Testing a bound from the variance for a sech-type well on the line

A particle on the line has H = −d²/dx² + V with V = −4 sech⁶x (ħ²/2m = 1). E₀ is its lowest energy. The ground state has no node, so work among even states. Put y = sech²x ∈ (0, 1], so that y′ = −2y tanh x, tanh²x = 1 − y and V = −4y³. The state ψ = φ = sech²x has mean energy η and variance σ². Let C = η − σ²/4, which is Temple's formula with the gap above φ in the Pöschl–Teller problem whose lowest state is φ. Prove or refute the claim E₀ ≥ C.

Bounds are rounded outwards (lower ones down, upper ones up), energy variances are rounded up, and in the proof C is rounded towards E₀. Percentages come from the rounded numbers as printed.

For ψ = φ = sech²x, (H + 4)ψ = (6y − 4y³)φ. Averaging over the normalized φ², ⟨yⁿ⁺¹⟩/⟨yⁿ⟩ = 2(n + 2)/(2n + 5), so ⟨y⟩ = 4/5, ⟨y²⟩ = 24/35, ⟨y³⟩ = 64/105, ⟨y⁴⟩ = 128/231 and ⟨y⁶⟩ = 1024/2145. Then
  (ψ, (H + 4)ψ) = ⟨6y − 4y³⟩ = 24/5 − 256/105 = 248/105
  ‖(H + 4)ψ‖² = ⟨36y² − 48y⁴ + 16y⁶⟩ = 864/35 − 2048/77 + 16384/2145 = 85984/15015
so η = −4 + 248/105 = −172/105 and σ² = 85984/15015 − (248/105)² < 0.148. Exactly, σ² = 233248/1576575, so C = −172/105 − (233248/1576575)/4 < −1.6750. Temple's inequality would need a proof that the rest of the spectrum in this sector lies above −172/105 + 4 = 248/105.

For real W(x), integrating ‖ψ′ + Wψ‖² by parts gives H = A†A + U, with A = d/dx + W and U = V + W′ − W². As A†A ≥ 0, E₀ ≥ inf U, and a number lies under U if the difference can be written with no negative term. With W = (a + by + ky²) tanh x, U = −a² + (a² − 2ab + a − 2b)y + (2ab − 2ak − b² + 3b − 4k)y² + (2ak + b² − 2bk + 5k − 4)y³ + (2bk − k²)y⁴ + k²y⁵, and inf U is largest near a = 1.26, b = 0.752 and k = 0.330. For W = (37/30 + 4y/5 + 3y²/10) tanh x,
  W′ = −11y/30 + 6y²/5 + 3y³/2 and W² = 1369/900 + 407y/900 − 89y²/150 − 9y³/10 − 39y⁴/100 − 9y⁵/100
  U = −1369/900 − 737y/900 + 269y²/150 − 8y³/5 + 39y⁴/100 + 9y⁵/100
  U + 5/3 = (1 − y)[(y − 1/3)²[(1 − y)(63/100 + 9y/100) + 37/800] + (3/32)(y − 13/15)²] ≥ 0
so E₀ ≥ −5/3 > −1.6667. That exceeds C, so the claim is true here. From above, E₀ ≤ η.

So −1.6667 ≤ E₀ ≤ −1.6380, a gap of 1.7% of the binding energy. Numerically (uncertified) E₀ ≈ −1.65781. On the same scale the lower bound misses it by 0.54%, and the upper by 1.2%. C ≈ −1.67508 lies below the numerical E₀ by 1.0% of that scale.